Quantum bond vibrations in a C₁₆H₁₂ skeleton with two five-membered rings and one seven-membered ring

In a Su–Schrieffer–Heeger model without Coulomb terms, 16 π electrons in all, each of spin ½, move on 16 carbon atoms, bonded along 1–2–3–4–5–6–7–8–9–10–11–12–8, 5–16–15–9, 10–13–14–15. The one-electron matrix h has −t on each of the 18 bonds, and each t is the coordinate of its own untruncated oscillator, with the potential (t − 1)²/κ and the quantum ω. In units of an unstrained bond's hopping, κ = 0.6 and ω = 0.05. Enclose the ground energy E, counted from the free oscillators' zero-point energy.

Bounds are rounded outwards (lower ones down, upper ones up), and both terms of a bond's energy are rounded so as to lower it. The tables' gaps come from the printed numbers.

At t = 1, det(x + h) = x¹⁶ − 18x¹⁴ + 128x¹² − 4x¹¹ − 461x¹⁰ + 38x⁹ + 892x⁸ − 126x⁷ − 903x⁶ + 172x⁵ + 432x⁴ − 86x³ − 83x² + 12x + 5. The occupied Hückel levels are −2.494, −1.985, −1.684, −1.535, −1.097, −0.865, −0.544, −0.461, which before rounding give −21.331. A Lewis structure that doubles 1–2, 3–4, 5–16, 6–7, 8–12, 9–15, 10–11, 13–14, at t = 1.6, gives E ≤ −8·2.6 = −20.8.

At any geometry the electrons' energy is at least −tr|X|, with X = h − μ, and tr|X| ≤ tr(A + XA⁻¹X)/2 for every matrix A > 0. That is quadratic in the t's, so H lies above a set of softened harmonic oscillators. For μ = 0 and a diagonal A, each atom adds −A/2. A bond gains −ct², with c the mean of 1/A on its two atoms, and its ground energy is −c/(1 − κc) + (ω/2)(√(1 − κc) − 1).
A = 2.1, as in McClelland's bound, gives E ≥ −16·1.05 − 18(0.6667 + 0.0039) = −28.8708. Better, take A = 1.5 on the one atom with one bond, 2 on the ten atoms with two bonds and 2.4 on the five atoms with three bonds:
one bond of type 1–2: c = 7/12, 1 − κc = 13/20, energy −0.8975 − 0.0049
five bonds of type 2–2: c = 1/2, 1 − κc = 7/10, energy −0.7143 − 0.0041
nine bonds of type 2–3: c = 11/24, 1 − κc = 29/40, energy −0.6322 − 0.0038
three bonds of type 3–3: c = 5/12, 1 − κc = 3/4, energy −0.5556 − 0.0034
So E ≥ −(1·1.5 + 10·2 + 5·2.4)/2 − 1·0.9024 − 5·0.7184 − 9·0.636 − 3·0.559 = −28.6454.

From above, relaxing the bonds to t = 1 + κp, with p the bond order, moves the levels to −3.32, −2.68, −2.30, −2.13, −1.45, −1.24, −0.87, −0.69, at an elastic cost of 4.019. From the unrounded levels, that determinant gives E ≤ −25.314, and mixing in states with one phonon and one electron–hole pair gives E ≤ −25.343 (40 ms). The unrounded levels' HOMO–LUMO gap goes from 0.685 to 1.042. The tables give upper minus lower bound relative to the upper bound's gain over Hückel, here 4.012. The choice A = |X|, with μ at the Fermi level, makes the inequality exact at one geometry. At the relaxed one its diagonal is 1.41, 1.91, 1.77, 1.77, 2.10, 1.75, 1.78, 2.05, 1.97, 2.04, 1.75, 1.74, 1.76, 1.74, 2.08, 1.70. The first two rows are worked above, and each later bound is a separate certificate with a full matrix A.
A | E ≥ | gap
a number | −28.8708 | 88%
by number of bonds | −28.6454 | 82%
|X| with every t ≈ 1.35 | −25.687 | 8.6%
|X| at the relaxed geometry | −25.438 | 2.4%
optimized (30 ms) | −25.436 | 2.3%

At the relaxed geometry the comparison potential touches the true one and is convex, so for classical nuclei that geometry is the global minimum (to 10⁻⁶ in energy). The optimized A leaves frequencies of 0.60 to 0.86 times ω. Against the determinant it loses 0.122, 1.1% of that in the potential's minimum and 98.9% in zero-point energy, while the phonon admixture gains 0.029. Uncertified:
bonds | Hückel p | relaxed t | mean t in the lower bound
1–2 | 0.87 | 1.55 | 1.54
2–3 | 0.49 | 1.24 | 1.25
3–4 | 0.78 | 1.50 | 1.50
4–5 | 0.46 | 1.25 | 1.25
5–6 | 0.56 | 1.35 | 1.35
5–16 | 0.58 | 1.35 | 1.35
6–7 | 0.69 | 1.40 | 1.41
7–8 | 0.58 | 1.36 | 1.35
8–9 | 0.48 | 1.28 | 1.28
8–12 | 0.52 | 1.30 | 1.30
9–10 | 0.58 | 1.37 | 1.36
9–15 | 0.46 | 1.27 | 1.27
10–11 | 0.51 | 1.29 | 1.29
10–13, 14–15 | 0.50 | 1.28 | 1.28
11–12 | 0.74 | 1.46 | 1.46
13–14 | 0.75 | 1.47 | 1.47
15–16 | 0.63 | 1.39 | 1.39

one change | range of relaxed t | E ≥, relaxed A | E ≥, optimized A | E ≤ | gap
ω = 0.03 | as above | −25.389 | −25.388 | −25.331 | 1.4%
ω = 0.3 | as above | −26.050 | −26.006 | −25.463 | 13%
ω = 0.5 | as above | −26.540 | −26.432 | −25.541 | 21%
ω = 1 | as above | −27.766 | −27.419 | −25.694 | 40%
κ = 0.1 | 1.05 to 1.09 | −22.014 | −22.014 | −21.996 | 2.7%
κ = 0.2 | 1.09 to 1.18 | −22.698 | −22.697 | −22.662 | 2.6%
κ = 0.3 | 1.13 to 1.27 | −23.382 | −23.381 | −23.330 | 2.6%
κ = 1.2 | 1.40 to 2.13 | −29.583 | −29.577 | −29.410 | 2.1%
κ = 1.5 | 1.46 to 2.42 | unstable | −31.671 | −31.468 | 2.0%